Counting the bound states of the well 1/(r(1 + r)³)

In the continuum in three dimensions, H = −∇² + V(r) (ħ = 1, mass ½), with V(r) = −250/(r(1 + r)³). For E = 0, −200 and −1000, limit the number N(ℓ) of levels below E with angular momentum ℓ, and the total Σ(2ℓ + 1)N(ℓ).

Limits and their constants are rounded outwards to the digits shown (lower ones down, upper ones up), before being turned into whole counts. The tables' limits and the percentages come from the printed numbers.

In t = ln r, N(ℓ) counts the levels of −d²/dt² − q below −λ², where λ = ℓ + ½ and q = r²(E − V). At E = 0, q = 250r/(1 + r)³, which peaks at r ≈ 0.50. As q ≤ 37.04 ≤ 6.5², only ℓ ≤ 5 can count (Hardy). Each nodal interval needs its own share of ∫q₊^p dt, where q₊ = max(q, 0) (Bargmann for p = 1, otherwise Glaser–Martin–Grosse–Thirring):
∫q₊ dt = 125, times 1/2, gives N ≤ 62.50/λ
∫q₊² dt = 3125, times 3/16, gives N ≤ 586.0/λ³
∫q₊⁴ dt = 97656250/33 ≈ 2959300, times 945/8192, gives N ≤ 341400/λ⁷
∫√q₊ dt = 10√10 ≈ 31.623, times 2/π, gives N ≤ 20.14, as V is monotonic (Calogero–Cohn)
Solvable wells in t, with y ∝ r^b, give both limits. Pöschl and Teller's c + Ay/(1 + y)² has ⌈(√(A + b²/4) − 2√(λ² − c))/b − ½⌉ levels. A negative count means none. Interval arithmetic proves:
(a) Aimed at ℓ = 4, y = r/0.46 allows q ≥ −9.11 + 180y/(1 + y)², so N ≥ ⌈12.925 − 2√(λ² + 9.11)⌉.
(b) Aimed at ℓ = 0, y = (r/0.36)^(5/4) allows q ≥ −0.33 + 132y/(1 + y)², so N ≥ ⌈8.704 − 8√(λ² + 0.33)/5⌉.
(c) Aimed at ℓ = 4, y = (r/0.47)^(5/4) allows q ≤ 3.85 + 136y/(1 + y)², so N ≤ ⌈8.843 − 8√(λ² − 3.85)/5⌉ for λ² > 3.85.
(d) Aimed at ℓ = 0, y = (r/0.34)^(5/4) allows q ≤ 0.19 + 208y/(1 + y)², so N ≤ ⌈11.049 − 8√(λ² − 0.19)/5⌉.
The table has the three integral limits that depend on λ, which are to be rounded down, and the lettered ones, which are to be rounded up. Then come the range that all the limits prove, Calogero and Cohn's included, and the true N from a validated node count.
ℓ | p=1 | p=2 | p=4 | (a) | (b) | (c) | (d) | proved | N
0 | 125 | 4690 | 43700000 | 6.80 | 7.48 | none | 10.66 | 8–11 | 9
1 | 41.7 | 174 | 20000 | 6.18 | 6.13 | none | 8.76 | 7–9 | 8
2 | 25.0 | 37.6 | 560 | 5.08 | 4.59 | 6.37 | 7.12 | 6–7 | 6
3 | 17.9 | 13.7 | 53.1 | 3.68 | 3.02 | 4.21 | 5.50 | 4–5 | 4
4 | 13.9 | 6.44 | 9.14 | 2.08 | 1.44 | 2.37 | 3.89 | 3 | 3
5 | 11.4 | 3.53 | 2.25 | 0.37 | −0.15 | 0.63 | 2.28 | 1 | 1
The total, 129, is bracketed by 8 + 21 + 30 + 28 + 27 + 11 = 125 and 11 + 27 + 35 + 35 + 27 + 11 = 146. For ℓ ≤ 5, Bargmann alone allows 730, and all the integrals 347. Numerically, as λ rises from ½, N drops at λ ≈ 1.0202, 1.6428, 2.2553, 2.8599, 3.4581, 4.0508, 4.6388, 5.2227 and 5.8031. These have Σλ ≈ 30.9517 and Σλ³ ≈ 585.883, which are 50% and 99.98% of their Lieb–Thirring limits, 62.50 and 586.0.

At E = −200, q = 50r(5/(1 + r)³ − 4r), which peaks at r ≈ 0.19 and vanishes at 0.429. As q ≤ 20.97 ≤ 5.5², only ℓ ≤ 4 can count. The integrals are about 45.383, 644.18, 196200 and 15.270, so N ≤ 22.70/λ, 120.8/λ³, 22640/λ⁷ and 9.73.
Morse's c + A(2y − y²) has ⌈(√A − √(λ² − c))/|b| − ½⌉ levels.
(a) Aimed at ℓ = 0, y = r/0.19 allows q ≥ −0.04 + 21(2y − y²), so N ≥ ⌈4.082 − √(λ² + 0.04)⌉.
(b) Aimed at ℓ = 0, y = (r/0.19)^(3/4) allows q ≤ 21(2y − y²), so N ≤ ⌈5.611 − 4λ/3⌉.
ℓ | p=1 | p=2 | p=4 | (a) | (b) | proved | N
0 | 45.4 | 967 | 2900000 | 3.54 | 4.95 | 4–5 | 4
1 | 15.2 | 35.8 | 1330 | 2.56 | 3.62 | 3–4 | 3
2 | 9.08 | 7.74 | 37.1 | 1.57 | 2.28 | 2–3 | 2
3 | 6.49 | 2.82 | 3.52 | 0.57 | 0.95 | 1 | 1
4 | 5.05 | 1.33 | 0.61 | −0.43 | −0.38 | 0 | 0
The total, 30, is bracketed by 4 + 9 + 10 + 7 = 30 and 5 + 12 + 15 + 7 = 39.

At E = −1000, q = 250r(1/(1 + r)³ − 4r), which peaks at r ≈ 0.078 and vanishes at 0.160. As q ≤ 9.49 ≤ 3.5², only ℓ ≤ 2 can count. The integrals are about 19.305, 122.46, 7567.7 and 9.8042, so N ≤ 9.653/λ, 22.97/λ³, 873.0/λ⁷ and 6.25.
(a) Aimed at ℓ = 0, y = r/0.078 allows q ≥ 9.4(2y − y²), so N ≥ ⌈2.565 − λ⌉.
(b) Aimed at ℓ = 2, y = r/0.085 allows q ≤ 2.43 + 7.2(2y − y²), so N ≤ ⌈2.184 − √(λ² − 2.43)⌉ for λ² > 2.43.
(c) Aimed at ℓ = 0, y = r/0.12 allows q ≤ 0.1 + 14(2y − y²), so N ≤ ⌈3.242 − √(λ² − 0.1)⌉.
ℓ | p=1 | p=2 | p=4 | (a) | (b) | (c) | proved | N
0 | 19.4 | 184 | 112000 | 2.06 | none | 2.86 | 3 | 3
1 | 6.44 | 6.81 | 51.1 | 1.06 | none | 1.78 | 2 | 2
2 | 3.87 | 1.48 | 1.44 | 0.06 | 0.23 | 0.77 | 1 | 1
The total is exactly 3 + 6 + 5 = 14.